Weighted clusters for the transverse-field Ising antiferromagnet on the Cairo pentagonal lattice with centred pentagons, J = (1, 1, 1, 1, 1), h = 1.2

Spins 1/2 with Pauli matrices X, Y, Z sit on the infinite Cairo pentagonal lattice with centred pentagons. Its 2D cell has ten sites (A1, A2, B1 to B4, C1 to C4), and B3(0,−1) is B3 shifted by (0,−1) cells. Each cell's 30 bonds form five symmetry classes:
class 1, J₁ = 1: A1–B1, A1–B2, A1–B3(0,−1), A1–B4, A2–B1(1,1), A2–B2(1,0), A2–B3, A2–B4 (making a connected net)
class 2, J₂ = 1: B1–B4(−1,0), B2–B3 (making dimers)
class 3, J₃ = 1: A1–C1, A1–C2, A1–C3, A1–C4, A2–C1, A2–C2(0,1), A2–C3(1,1), A2–C4(1,0) (spokes, making a connected net)
class 4, J₄ = 1: B1–C3, B2–C4, B3–C2(0,1), B4–C1 (spokes, making dimers)
class 5, J₅ = 1: B1–C2(−1,0), B1–C4, B2–C1, B2–C3(0,1), B3–C1, B3–C3(0,1), B4–C2, B4–C4(1,0) (spokes, making squares)
H = Σ J ZᵢZⱼ − h Σ Xᵢ counts each bond once, with h = 1.2. Bound the ground-state energy per site, e.

Bounds are rounded outwards (lower ones down, upper ones up). Unless stated otherwise, gaps and percentages come from the printed numbers.

Let z₁, z₂, z₃, z₄, z₅ be the means of ⟨ZZ⟩ over each class and x(A), x(B), x(C) those of ⟨X⟩ over each letter's sites. Then e = 0.8 z₁ + 0.2 z₂ + 0.8 z₃ + 0.4 z₄ + 0.8 z₅ − 0.24 x(A) − 0.48 x(B) − 0.48 x(C). A site's X term anticommutes with its half of its bonds, of norm 4 at an A site, 3 at a B site and 2.5 at a C site. Their squares add, so e ≥ −(1/5)√(1.2² + 4²) − (2/5)√(1.2² + 3²) − (2/5)√(1.2² + 2.5²) ≥ −3.2369.

Any state bounds e from above. These repeat a unit along the given cell vectors, perhaps with commuting or disjoint gates on top, so that interval arithmetic can evaluate them on the infinite lattice.
optimized unit | repeated by | e ≤
ten unentangled spins | (1,0) (0,1) | −1.5198
ten spins with 30 commuting gates exp(−iθSᶻSᶻ), one a bond, in local axes | (1,0) (0,1) | −1.5847
one 16-site and one 4-site cluster | (1,1) (1,−1) | −1.5694
one 16-site and one 4-site cluster joined by four 4-site gates | (1,1) (1,−1) | −1.5911

For Anderson's cluster bound, spread one cell's total couplings, 8 for z₁, 2 for z₂, 8 for z₃, 4 for z₄, 8 for z₅, −2.4 for x(A), −4.8 for x(B) and −4.8 for x(C), over the matching terms in a cluster, to make an operator W. Averaged over its symmetry copies, ⟨W⟩ = 10e in the ground state, so e ≥ λ/10 for its lowest eigenvalue λ. The weights can be tuned, and other terms added with weights that cancel over equivalent places, since neither changes that average. These are five of 38 clusters tried with tuned weights, each the best trade-off of bound and simplicity in its size range, except IV, picked as a weaker contrast:
I, a triangle with four of its ten neighbours: A1, B1, C3, B3(0,−1), B2(0,−1), A2(−1,−1), C4
II, B1 with its six neighbours and two further sites: B1, B4(−1,0), C3, C4, C2(−1,0), A1, A2(−1,−1), B2(0,−1), B3(0,−1)
III, C1 with its five neighbours and five further sites: C1, B4, B2, B3, C3(0,1), A1, A2, C4, C2(0,1), A1(0,1), A2(−1,0)
IV, B1 with its six neighbours and four further sites: B1, B4(−1,0), C3, C4, C2(−1,0), A1, A2(−1,−1), B2(0,−1), B3(0,−1), C1, C1(−1,−1)
V, C1 with its five neighbours and seven further sites: C1, B4, B2, B3, C3(0,1), A1, A2, C4, C2(0,1), A1(0,1), A2(−1,0), B1, B1(1,1)

The table has certified lower bounds on e, with the number of free weights in brackets. The gap is from a row's best bound to the best trial state's energy, relative to that energy's magnitude, 1.5911.
cluster | sites | bonds by class | equal weights | tuned weights | added pair terms | added three-site terms | gap | seconds
I | 7 | 4+1+3+1+3 | −1.8623 | −1.6964 (11) | −1.6926 (31) | −1.6913 (102) | 6.3% | 2
II | 9 | 4+2+4+1+6 | −1.8567 | −1.6720 (8) | −1.6650 (21) | −1.6610 (54) | 4.4% | 2
III | 11 | 6+1+8+3+4 | −1.7405 | −1.6589 (11) | −1.6519 (43) | not run | 3.8% | 4
IV | 11 | 4+2+6+1+6 | −2.0095 | −1.6697 (10) | −1.6536 (34) | not run | 3.9% | 5
V | 13 | 8+1+8+3+6 | −1.7574 | −1.6524 (14) | −1.6411 (56) | not run | 3.1% | 42
On V, tuned weights close 63% of the gap from −1.7574 and added pair terms 6.8%.

Number the sites of II from 1 to 9. Each row's terms share its weight evenly.
for | terms | equal weight | mean in a ground state of that W | tuned weight
z₁ | 1–6, 1–7 | 4 | −0.116 | 5.4
z₁ | 6–9, 7–8 | 4 | −0.598 | 2.6
z₂ | 1–2 | 1 | −0.148 | 1.1
z₂ | 8–9 | 1 | −0.214 | 0.9
z₃ | 3–6, 3–7 | 4 | −0.006 | 6.4
z₃ | 4–6, 5–7 | 4 | −0.579 | 1.6
z₄ | 1–3 | 4 | −0.766 | 4
z₅ | 1–4, 1–5 | 8/3 | −0.110 | 2.8
z₅ | 2–4, 2–5 | 8/3 | −0.438 | 0.6
z₅ | 3–8, 3–9 | 8/3 | −0.205 | 4.6
x(A) | 6, 7 | −2.4 | 0.626 | −2.4
x(B) | 1 | −1.2 | 0.547 | −4
x(B) | 2 | −1.2 | 0.754 | 0
x(B) | 8, 9 | −2.4 | 0.704 | −0.8
x(C) | 3 | −1.6 | 0.574 | −4.3
x(C) | 4, 5 | −3.2 | 0.708 | −0.5
Equal weights let z₃ be −0.579 on 4–6 but −0.006 on the equivalent 3–6. Tuning gives these two terms the weights 0.80 and 3.2, and both means become −0.330 in a mixture of the tuned W's lowest states. With these rounded weights, interval Cholesky factorization proves W ≥ −16.7201, so e ≥ −1.6721. The table's −1.6720 comes from a separate certificate, with the weights tuned to seven decimals.

That optimum still tells apart operators that the lattice makes equivalent. Added terms equalize the sets (a), (b) and (c) in turn, each the best of up to four tried, using three of the 13 further free weights.
set | added terms | mean just before its turn | weight
(a) | Z₂Z₆, Z₂Z₇ | 0.379 | 0.53
(a) | Z₆Z₈, Z₇Z₉ | 0.175 | −0.53
(b) | Y₂Y₆, Y₂Y₇ | −0.089 | 0.36
(b) | Y₆Y₈, Y₇Y₉ | −0.146 | −0.36
(c) | Y₃Y₆, Y₃Y₇ | 0.250 | 0.44
(c) | Y₄Y₆, Y₅Y₇ | 0.204 | −0.44
The 16 earlier weights are now 5.68, 2.32, 1.65, 0.35, 6.46, 1.54, 4, 3.54, 1.23, 3.23, −2.4, −4.44, −0.01, −0.35, −3.87, −0.93. With this rounding, W ≥ −16.6681, so e ≥ −1.6669, a gain of 0.0052. With unrounded weights, the three steps bring 62%, 19% and 19% of the gain. The table's −1.6650 comes from a separate certificate, with all 21 free weights tuned to seven decimals.

The best lower bound is the table's entry for V with added pair terms, whose certificate isn't printed. So −1.6411 ≤ e ≤ −1.5911, which is 0.0713 to 0.1213 below the unentangled state's −1.5198. Diagonalizing 10 sites with periods (1,0) (0,1) gives an uncertified −1.6039.
uncertified mean | optimum of cluster V | best trial state | difference × coefficient in e
z₁ | −0.1101 | 0.1450 | 0.2041
z₂ | −0.1544 | −0.0517 | 0.0205
z₃ | −0.3609 | −0.5748 | −0.1711
z₄ | −0.2859 | −0.3602 | −0.0297
z₅ | −0.2810 | −0.3500 | −0.0552
x(A) | 0.7531 | 0.6606 | 0.0222
x(B) | 0.7899 | 0.8469 | −0.0274
x(C) | 0.6965 | 0.5163 | 0.0865
The last column adds up to 0.0499, which differs from cluster V's gap of 0.0500 owing to rounding.

Retuning cluster III, without added terms, at other values of h gives these bounds, beside some of its uncertified means:
h | e ≥ | x(A) | x(B) | x(C)
0.45 | −1.1868 | 0.61 | 0.68 | 0.24
0.7 | −1.3209 | 0.67 | 0.71 | 0.42
0.95 | −1.4792 | 0.72 | 0.74 | 0.60
1.45 | −1.8546 | 0.81 | 0.81 | 0.81
1.7 | −2.0615 | 0.84 | 0.84 | 0.85
2.2 | −2.4978 | 0.89 | 0.89 | 0.90
Used as a trial state at another h, the original ground state has energy e + (−0.2 x(A) − 0.4 x(B) − 0.4 x(C))(h − 1.2), which can't be below that row's bound. Since e ≤ −1.5911, h = 2.2 gives 0.2 x(A) + 0.4 x(B) + 0.4 x(C) ≤ (−2.4978 + 1.5911)/(−1) ≤ 0.907 and h = 0.7 gives 0.2 x(A) + 0.4 x(B) + 0.4 x(C) ≥ (−1.3209 + 1.5911)/0.5 ≥ 0.540.